An exciton in a polarizable monolayer in a magnetic field

The Rytova–Keldysh attraction with screening length r₀ = 1 is v = ∫₀^∞ e^(−t) dt/√(r² + t²). In excitonic units the relative motion in the continuum plane has H = −½∇² + V, with V = −v + 0.0000125r² for equal masses and zero pseudomomentum in a field B = 0.01. Enclose E, the third level with angular momentum m = 1.

Bounds are rounded outwards (lower ones down, upper ones up), and coefficients so as to lower each tangent and raise the parabola. Gaps and percentages come from the printed numbers.

On radial functions, with measure r dr, H = −½(d²/dr² + (1/r)d/dr) + 0.5/r² + V. Near 0, v ≈ ln(1.123/r) + r, and far out v ≈ 1/r − 1/r³. Since V ≥ −1/r, the Coulomb level with two nodes, n = 7/2, gives E ≥ −1²/(2·3.5²) = −2/49. V is convex in 1/r, so it lies above its tangent at r = 12, 0.00436 − 1.025/r. Hence E ≥ 0.00436 − 1.025²/(2·3.5²) ≥ −0.03853. V is concave in r², so it lies below the parabola −0.05755 + 0.00004083r² that touches at r = 26. Its frequency is ω = √0.00008166, so E ≤ −0.05755 + 6ω ≤ −0.00333.

Some values, each from the unrounded v:
r | r·v | V | tangent | parabola
0.5 | 0.592 | −1.18 | −2.05 | −0.0575
2 | 0.881 | −0.441 | −0.508 | −0.0574
5 | 0.968 | −0.193 | −0.201 | −0.0565
9 | 0.989 | −0.109 | −0.110 | −0.0542
10 | 0.991 | −0.0978 | −0.0981 | −0.0535
20 | 0.998 | −0.0449 | −0.0469 | −0.0412
30 | 0.999 | −0.0220 | −0.0298 | −0.0208
50 | 1.00 | 0.0113 | −0.0161 | 0.0445
90 | 1.00 | 0.0901 | −0.00703 | 0.273

Temple's E ≥ ⟨H⟩ − variance/(ρ − ⟨H⟩) needs a floor ρ under all but three levels of m = 1. The tangent at r = 18, with n = 9/2, gives 0.01182 − 1.137²/(2·4.5²) ≥ −0.02011. That is used as ρ.

Lehmann's and Ritz's bounds from r (1 + αr)exp(−αr), with a geometric sequence of α chosen afresh in each row. The moments (uncertified) are Ritz's, and the variance is that of the mixture with the highest Temple bound. Gaps are relative to the last ⟨v⟩.
functions | first α | ratio | ⟨r⟩ | ⟨v⟩ | variance | lower | upper | gap/⟨v⟩ | seconds, given the α
3 | 0.24 | 1.3 | 20.5 | 0.0636 | 1.1e-4 | −0.041 | −0.030 | 0.14 | 0.02
4 | 0.2 | 1.5 | 19.9 | 0.0740 | 6.7e-5 | −0.0371 | −0.0308 | 0.081 | 0.02
5 | 0.3 | 1.2 | 18.2 | 0.0777 | 2.9e-5 | −0.0342 | −0.0318 | 0.031 | 0.03
7 | 0.3 | 1.3 | 17.7 | 0.0797 | 7.4e-6 | −0.03235 | −0.03181 | 0.0069 | 0.03
10 | 0.2 | 1.3 | 18.1 | 0.0780 | 4.8e-7 | −0.031935 | −0.031895 | 5.1e-4 | 0.04
14 | 0.2 | 1.3 | 18.1 | 0.0780 | 7.8e-8 | −0.0319014 | −0.0318952 | 7.9e-5 | 0.05
19 | 0.2 | 1.2 | 18.1 | 0.0780 | 4.6e-9 | −0.03189689 | −0.03189649 | 5.1e-6 | 0.07

So −0.03189689 ≤ E ≤ −0.03189649. Half of the variance comes from r < 3.3 with three functions, and from r < 0.061 with 19. Relative to ⟨v⟩, the earlier lower bounds fall short of the best upper one by 11% (Coulomb) and 8.5% (tangent).

Some low levels:
m, level | tangent | parabola | lower | upper
0, 1 | −0.715 | −0.333 | −0.549515 | −0.549510
1, 1 | −0.1864 | −0.1148 | −0.172786 | −0.172780
0, 2 | −0.1864 | −0.0532 | −0.132803 | −0.132781
2, 1 | −0.0764 | −0.0532 | −0.074273 | −0.074272
1, 2 | −0.0764 | −0.0279 | −0.067884 | −0.067883
0, 3 | −0.0764 | −0.0135 | −0.05621 | −0.05607
So 2p lies at least 0.0399 below 2s.